Three lower bounds compared for a linear rotor in an axial field

(a) A linear rotor has H = L² + V with V = cos²θ + 2 cos³θ, in units of its rotational constant. E₀ is its lowest energy. Bound E₀ by a solvable potential, by a factorization and by Temple's inequality.
(b) As in (a), with V = 4 cos²θ + 2 cos³θ.

Bounds are rounded outwards (lower ones down, upper ones up), and energy variances are rounded up. Gaps, percentages and ratios of misses come from the rounded numbers as printed.

(a) The ground state has no node, so work among functions of θ alone. Here ∇²ψ = ψ″ + ψ′ cot θ, with weight sin θ. With c = cos θ ∈ [−1, 1], V = 2c³ + c².

Without V, level n is n(n + 1). Since
  V + 1 = 2c³ + c² + 1 = (c + 1)[2(c − 1/4)² + 7/8] ≥ 0
min–max gives E₀ ≥ −1.

For real W(θ), integrating ‖ψ′ + Wψ‖² by parts gives H = A†A + U, with A = d/dθ + W and U = V + div W − W², where div W = W′ + W cot θ. As A†A ≥ 0, E₀ ≥ inf U, and a number lies under U if the difference can be written with no negative term. With W = (bc² + a) sin θ, U = b²c⁶ + (2ab − b²)c⁴ + (4b + 2)c³ + (a² − 2ab + 1)c² + (2a − 2b)c − a², and inf U is largest near a = −0.198 and b = −0.278. For W = (−c²/4 − 1/4) sin θ,
  div W = −c³ and W² = −c⁶/16 − c⁴/16 + c²/16 + 1/16
  U = c⁶/16 + c⁴/16 + c³ + 15c²/16 − 1/16
  U + 1/16 = c⁶/16 + c⁴/16 + c³ + 15c²/16 = c²(c + 1)[(c + 1)[(1/16)(c − 1)² + 3/16] + 5/8] + c²/16 ≥ 0
so E₀ ≥ −1/16 = −0.0625.

Let E₁ be the next level in this sector. Without V, level n is n(n + 1). Since
  V + 1 = 2c³ + c² + 1 = (c + 1)[2(c − 1/4)² + 7/8] ≥ 0
min–max gives E₁ ≥ 2 − 1 = 1. If E₁ ≥ ρ, then (H − E₀)(H − ρ) ≥ 0, so a state of mean energy η < ρ and variance σ² gives Temple's bounds η − σ²/(ρ − η) ≤ E₀ ≤ η.

For ψ = 1 − c/2, Hψ = −c⁴ + 3c³/2 + c² − c. Averaging over the normalized measure, ⟨cⁿ⁺²⟩/⟨cⁿ⟩ = (n + 1)/(n + 3) and odd moments vanish, so ⟨c²⟩ = 1/3, ⟨c⁴⟩ = 1/5, ⟨c⁶⟩ = 1/7 and ⟨c⁸⟩ = 1/9. Then
  ‖ψ‖² = ⟨c²/4 − c + 1⟩ = 1/12 + 1 = 13/12
  (ψ, Hψ) = ⟨c⁵/2 − 7c⁴/4 + c³ + 3c²/2 − c⟩ = −7/20 + 1/2 = 3/20
  ‖Hψ‖² = ⟨c⁸ − 3c⁷ + c⁶/4 + 5c⁵ − 2c⁴ − 2c³ + c²⟩ = 1/9 + 1/28 − 2/5 + 1/3 = 101/1260
so η = (3/20)/(13/12) = 9/65 and σ² = (101/1260)/(13/12) − (9/65)² < 0.0549. Thus E₀ ≥ 9/65 − 0.0549/(1 − 9/65) > 0.0747.

So 0.0747 ≤ E₀ ≤ 0.1385, a gap of 5.6% of the zero-point energy (1.13). Numerically (uncertified) E₀ ≈ 0.13385. On the same scale the lower bounds −1.0000, −0.0625 and 0.0747 miss it by 100%, 17% and 5.2%, and the upper by 0.41%. Here Temple's inequality comes 0.19635/0.05915 ≈ 3.3 times closer than the factorization.

(b) With c = cos θ ∈ [−1, 1], V = 2c³ + 4c².

Without V, level n is n(n + 1). Since
  V = 2c³ + 4c² = c²(2c + 4) ≥ 0
min–max gives E₀ ≥ 0.

With W = (kc² + bc + a) sin θ, U = k²c⁶ + 2bkc⁵ + (2ak + b² − k²)c⁴ + (2ab − 2bk + 4k + 2)c³ + (a² − 2ak − b² + 3b + 4)c² + (−2ab + 2a − 2k)c − a² − b, and inf U is largest near a = −0.199, b = −1.05 and k = −0.392. For W = (−2c²/5 − 31c/30 − 1/5) sin θ,
  div W = −8c³/5 − 31c²/10 + 2c/5 + 31/30 and W² = −4c⁶/25 − 62c⁵/75 − 961c⁴/900 + 31c³/75 + 1069c²/900 + 31c/75 + 1/25
  U = 4c⁶/25 + 62c⁵/75 + 961c⁴/900 − c³/75 − 259c²/900 − c/75 + 149/150
  U − 29/30 = (c − 1/3)²[(c + 1/2)²[(c + 1)(4c/25 + 46/75) + 278/4275] + (343/1900)(c + 22/63)²] + (43c/12150 + 98/18225) ≥ 0
so E₀ ≥ 29/30 > 0.966.

Without V, level n is n(n + 1). Since
  V = 2c³ + 4c² = c²(2c + 4) ≥ 0
min–max gives E₁ ≥ 2.

For ψ = 1 − c/5 − 2c²/5, (H − 1)ψ = −4c⁵/5 − 2c⁴ + 6c³/5 + 2c² − c/5 − 1/5. Averaging over the normalized measure, ⟨cⁿ⁺²⟩/⟨cⁿ⟩ = (n + 1)/(n + 3) and odd moments vanish, so ⟨c²⟩ = 1/3, ⟨c⁴⟩ = 1/5, ⟨c⁶⟩ = 1/7, ⟨c⁸⟩ = 1/9 and ⟨c¹⁰⟩ = 1/11. Then
  ‖ψ‖² = ⟨4c⁴/25 + 4c³/25 − 19c²/25 − 2c/5 + 1⟩ = 4/125 − 19/75 + 1 = 292/375
  (ψ, (H − 1)ψ) = ⟨8c⁷/25 + 24c⁶/25 − 22c⁵/25 − 76c⁴/25 + 22c³/25 + 53c²/25 − 4c/25 − 1/5⟩ = 24/175 − 76/125 + 53/75 − 1/5 = 94/2625
  ‖(H − 1)ψ‖² = ⟨16c¹⁰/25 + 16c⁹/5 + 52c⁸/25 − 8c⁷ − 156c⁶/25 + 148c⁵/25 + 108c⁴/25 − 32c³/25 − 19c²/25 + 2c/25 + 1/25⟩ = 16/275 + 52/225 − 156/175 + 108/125 − 19/75 + 1/25 = 4204/86625
so η = 1 + (94/2625)/(292/375) = 1069/1022 and σ² = (4204/86625)/(292/375) − (47/1022)² < 0.0603. Thus E₀ ≥ 1069/1022 − 0.0603/(2 − 1069/1022) > 0.982.

So 0.982 ≤ E₀ ≤ 1.046, a gap of 6.2% of the zero-point energy. Numerically (uncertified) E₀ ≈ 1.0391. On the same scale the lower bounds 0.000, 0.966 and 0.982 miss it by 100%, 7.0% and 5.5%, and the upper by 0.66%. Here Temple's inequality comes 0.0731/0.0571 ≈ 1.3 times closer than the factorization.